24 + 3 + 4 unequal charges on the sphere S³ with the Coulomb repulsion 1/r

31 classical particles lie on the unit sphere in ℝ⁴: 24 of kind A with charge q = 1, 3 of kind B with charge q = 2 and 4 of kind C with charge q = 6. A pair at chord distance r has the energy qq′ times 1/r. Enclose the lowest total energy E₀.

Bounds are rounded outwards (lower ones down, upper ones up). Unless stated otherwise, gaps come from the printed bounds.

With t = x·y = 1 − r²/2, two unit charges have f(t) = 1/(2 − 2t)^(1/2). The zonal polynomials of S³ are P₁ = t, P₂ = (4t² − 1)/3, P₃ = 2t³ − t, P₄ = (16t⁴ − 12t² + 1)/5, … By the addition theorem, Σ_ij z_i z_j P_k(t_ij) ≥ 0 for any weights z.

First take z = q. Then any h = Σ c_k P_k ≤ f with c₁, c₂, … ≥ 0 gives E₀ ≥ [2916c₀ − 180h(1)]/2, as Σq = 54 and Σq² = 180. That is the Delsarte–Yudin problem for M = 81/5 ≈ 16.2 equal particles. If their low multipoles vanished, a particle's partners would have Σ t^j = M⟨t^j⟩ − 1, with the uniform average ⟨t^j⟩, that is −1, 3.05, −1, 1.025, −1, … The best h of degree m touches f at the nodes t of their Gauss or Radau rule, with weights w, and proves 90 Σ w f. The table uses the unrounded t and w.
m | t (w) | f(t) | lower bound
1 | −0.066 (15.2) | 0.6849 | 936.9
2 | −1 (2.79), 0.144 (12.41) | 0.5000, 0.7644 | 979.3
3 | −0.582 (6.44), 0.314 (8.76) | 0.5621, 0.8540 | 998.9
4 | −1 (0.53), −0.493 (6.53), 0.338 (8.14) | 0.5000, 0.5788, 0.8692 | 1000.6

A single h touches f at the same t for all pairs, whatever their charges. Instead give pairs of the kinds a and b their own h_ab = c_ab + Σ G_k[a, b] P_k ≤ f. If the matrices G_k are positive semidefinite, each multipole term T_k = ½ Σ_ij q_i q_j G_k[a_i, a_j] P_k(t_ij) is nonnegative, and E is a constant plus Σ_pairs qq′(f − h_ab) + Σ T_k. A certificate of degree 3, checked in interval arithmetic, is
h_AA = 0.7884 + 0.5137 P₁ + 0.3184 P₂ + 0.1825 P₃
h_AB = 0.78831 + 0.4987 P₁ + 0.2987 P₂ + 0.1519 P₃
h_AC = 0.78009 + 0.448 P₁ + 0.2294 P₂ + 0.0836 P₃
h_BB = 0.78699 + 0.4842 P₁ + 0.2804 P₂ + 0.1265 P₃
h_BC = 0.77662 + 0.4349 P₁ + 0.2153 P₂ + 0.0696 P₃
h_CC = 0.76223 + 0.3908 P₁ + 0.1654 P₂ + 0.0383 P₃
The G_k pass an exact positivity test, with determinants 2.9×10⁻⁹, 4.3×10⁻⁹, 0. The constant is qq′c_ab for each pair, less ½q² Σ_k G_k[a, a] for each particle:
E₀ ≥ 276 × 0.7884 + 144 × 0.78831 + 576 × 0.78009 + 12 × 0.78699 + 144 × 0.77662 + 216 × 0.76223 − 12 × 1.0146 − 6 × 0.8911 − 72 × 0.5945 = 1006.03992.

Semidefinite programs give the best certificates. The middle columns are the dual optimum's nearest shell with at least 0.05 partners, as t (partners), and are uncertified.
degree | A around A | A around B | A around C | B around B | B around C | C around C | lower bound | seconds
1 | 0.023 (23) | 0.004 (24) | −0.075 (24) | −0.015 (2) | −0.096 (3) | −0.183 (3) | 938.5 | 0.06
2 | 0.28 (19.18) | 0.251 (21.11) | 0.126 (18.15) | 0.22 (1.05) | 0.091 (2.37) | −0.057 (3) | 982.4 | 0.1
3 | 0.524 (11.93) | 0.476 (10.42) | 0.267 (15.28) | 0.427 (2) | 0.214 (2.05) | −0.013 (2.08) | 1006.06 | 0.1
5 | 0.655 (7.38) | 0.572 (7.33) | 0.339 (12.88) | 0.489 (2) | 0.252 (1.65) | −0.022 (2.3) | 1014.41 | 0.2
7 | 0.685 (5.48) | 0.593 (8.27) | 0.373 (12.39) | 0.485 (2) | 0.259 (1.01) | 0.008 (2.04) | 1015.873 | 0.4
12 | 0.684 (5.7) | 0.594 (7.9) | 0.373 (11.89) | 0.494 (1.71) | 0.262 (1.23) | 0.009 (2.09) | 1015.884 | 0.6
20 | 0.684 (5.68) | 0.594 (7.94) | 0.374 (11.92) | 0.494 (1.72) | 0.262 (1.21) | 0.009 (2.08) | 1015.884 | 1.1

The best of 800 numerical descents has its nearest pairs in these ranges (up to four in a row).
pairs | t (partners) | energy of all such pairs
A around A | 0.78 to 0.55 (5.42), 0.49 to −0.97 (17.58) | 221.295
A around B | 0.62 to 0.49 (8.33), 0.22 (0.67), 0.13 (0.33), 0.04 to −0.13 (4.67) | 112.600
A around C | 0.42 to 0.33 (11), −0.004 to −0.09 (2), −0.23 to −0.34 (6.5), −0.41 to −0.52 (4.5) | 431.161
B around B | 0.48 (0.67), −0.06 (1.33) | 9.415
B around C | 0.3 to 0.28 (1.5), −0.3 (0.5), −0.42 to −0.44 (1) | 103.548
C around C | 0.02 to −0.004 (2), −0.99 (1) | 138.290
So 1015.884 ≤ E₀ ≤ 1016.309. Relative to the correlation energy (the 144.9 saved over random positions), the gap is 11% with a single h of degree 4, and with matrices 54% at degree 1, 23% at 2, 7.1% at 3, 1.3% at 5, 0.30% at 7, 0.29% at 12 and 0.29% at 20.

From unrounded values, the last gap comes from f − h on AA pairs (36%), T₇ (16%), f − h on AC pairs (12%), T₆ (7%) and other terms, each no larger (29% in all). In the degree-20 certificate, the top eigenvectors of G₁, G₂, …, times the charges, weight a C 4.95, 3.69, 2.15, 0.56, −0.82, −1.77, −1.98 times as much as an A, against the charge ratio 6.